Sharing the kinetic energy among the terms of the potential ln r + 4r + r⁴ in two dimensions

In the continuum in two dimensions, H = −∇² + V(r) (ħ = 1, mass ½), with V(r) = ln r + 4r + r⁴. Bound the lowest level E for |m| = 1, |m| = 2 and |m| = 4 by splitting H into three one-term problems. Errors, in brackets, are relative to the kinetic energy.

Bounds are rounded outwards (lower ones down, upper ones up), and the scaled levels ε are rounded down. Errors come from the printed numbers.

Give each term a share x of T = −∇². The lowest level of a sum is at least the sum of the lowest levels, which by scaling are [ε − ½ ln(1/x)] for ln r, 4^(2/3) x^(1/3) ε for 4r and x^(2/3) ε for r⁴. Each ε is the level for coefficients of unit size. It depends on λ, where the centrifugal term is (λ² − ¼)/r². Validated node counts bound ε from below. The best shares make ⟨T⟩ equal in the pieces' own ground states. Next, λ²/r² can have its own shares y, so that a piece's kinetic part is proportional to x(−d²/dr² − 1/(4r²)) + yλ²/r², and its own λ is λ√(y/x). The best y make the pieces agree on ⟨1/r²⟩ too. Moments are uncertified, as is a piece's slack, which is its energy in the true state minus its lowest level. Errors are measured from the middle of the true level's interval.

For |m| = 1, λ = 1, and the true level has 9.03001 < E < 9.03002, ⟨T⟩ ≈ 4.55 and ⟨1/r²⟩ ≈ 2.27. With ε = 1.38618, 2.87209 and 5.39422, equal shares give 0.837 + 5.018 + 2.593, or E ≥ 8.44 (13%), and ⟨T⟩ ≈ 1.50, 5.02 and 5.19. Shares 0.11, 0.389 and 0.501 give 0.2825 + 5.2831 + 3.4027, or E ≥ 8.968 (1.4%), with ⟨T⟩ ≈ 4.55, 4.53 and 4.53, and ⟨1/r²⟩ ≈ 2.64, 2.41 and 2.09. With both kinds of share:
term | x | y | own λ | ε | level | ⟨1/r²⟩ | share of slack
ln r | 0.076 | 0.144 | 1.3765 | 1.5839 | 0.2954 | 2.28 | 27%
4r | 0.34 | 0.434 | 1.1298 | 3.0028 | 5.2811 | 2.28 | 37%
r⁴ | 0.584 | 0.422 | 0.85006 | 4.90272 | 3.4254 | 2.28 | 36%
This sums to E ≥ 9.001 (0.64%), so y removes 53% of the error. The radial function r exp(−½(r/b)²) has ⟨H⟩ ≈ 2/b² + 0.211392 + ln b + 5.31736b + 6b⁴. At b = 0.662 that is 4.56367 − 0.20110 + 3.52009 + 1.15235, so E ≤ 9.0351 (0.11%). The radial function r exp(−½(r/b)^2.1) has ⟨H⟩ ≈ 2.191347/b² + 0.171169 + ln b + 5.094144b + 4.92844b⁴. At b = 0.694 that is 4.54980 − 0.19411 + 3.53534 + 1.14327, so E ≤ 9.0343 (0.094%).

For |m| = 2, λ = 2, and the true level has 13.57788 < E < 13.57789, ⟨T⟩ ≈ 7.01 and ⟨1/r²⟩ ≈ 1.15. With ε = 1.84437, 3.8175 and 8.92808, equal shares give 1.295 + 6.670 + 4.292, or E ≥ 12.25 (19%), and ⟨T⟩ ≈ 1.50, 6.67 and 8.58. Shares 0.0715, 0.311 and 0.6175 give 0.5253 + 6.5174 + 6.4741, or E ≥ 13.516 (0.88%), with ⟨T⟩ ≈ 6.99, 6.99 and 6.99, and ⟨1/r²⟩ ≈ 1.29, 1.21 and 1.10. With both kinds of share:
term | x | y | own λ | ε | level | ⟨1/r²⟩
ln r | 0.041 | 0.0874 | 2.9201 | 2.13609 | 0.5390 | 1.15
4r | 0.24 | 0.347 | 2.4049 | 4.16794 | 6.5268 | 1.15
r⁴ | 0.719 | 0.5656 | 1.7739 | 8.0928 | 6.4951 | 1.15
This sums to E ≥ 13.560 (0.26%), so y removes 71% of the error. The radial function r² exp(−½(r/b)^2.2) has ⟨H⟩ ≈ 3.67683/b² + 0.367685 + ln b + 6.03082b + 7.84916b⁴. At b = 0.724 that is 7.01450 + 0.04472 + 4.36631 + 2.15664, so E ≤ 13.5822 (0.062%).

For |m| = 4, λ = 4, and the true level has 23.07145 < E < 23.07146, ⟨T⟩ ≈ 12.6 and ⟨1/r²⟩ ≈ 0.616. With ε = 2.39627, 5.42902 and 17.0776, equal shares give 1.85 + 9.49 + 8.21, or E ≥ 19.5 (28%), and ⟨T⟩ ≈ 1.50, 9.49 and 16.4. Shares 0.0398, 0.218 and 0.7422 give 0.7843 + 8.2334 + 13.9993, or E ≥ 23.017 (0.43%), with ⟨T⟩ ≈ 12.6, 12.6 and 12.6, and ⟨1/r²⟩ ≈ 0.666, 0.646 and 0.605. With both kinds of share:
term | x | y | own λ | ε | level | ⟨1/r²⟩
ln r | 0.019 | 0.0455 | 6.1900 | 2.77796 | 0.79630 | 0.616
4r | 0.15 | 0.239 | 5.0491 | 6.1829 | 8.27807 | 0.615
r⁴ | 0.831 | 0.7155 | 3.7116 | 15.8264 | 13.98888 | 0.616
This sums to E ≥ 23.0632 (0.066%), so y removes 85% of the error. The radial function r⁴ exp(−½(r/b)^2.3) has ⟨H⟩ ≈ 7.07847/b² + 0.587083 + ln b + 7.3665b + 14.74978b⁴. At b = 0.75 that is 12.58395 + 0.29940 + 5.52488 + 4.66692, so E ≤ 23.0752 (0.030%).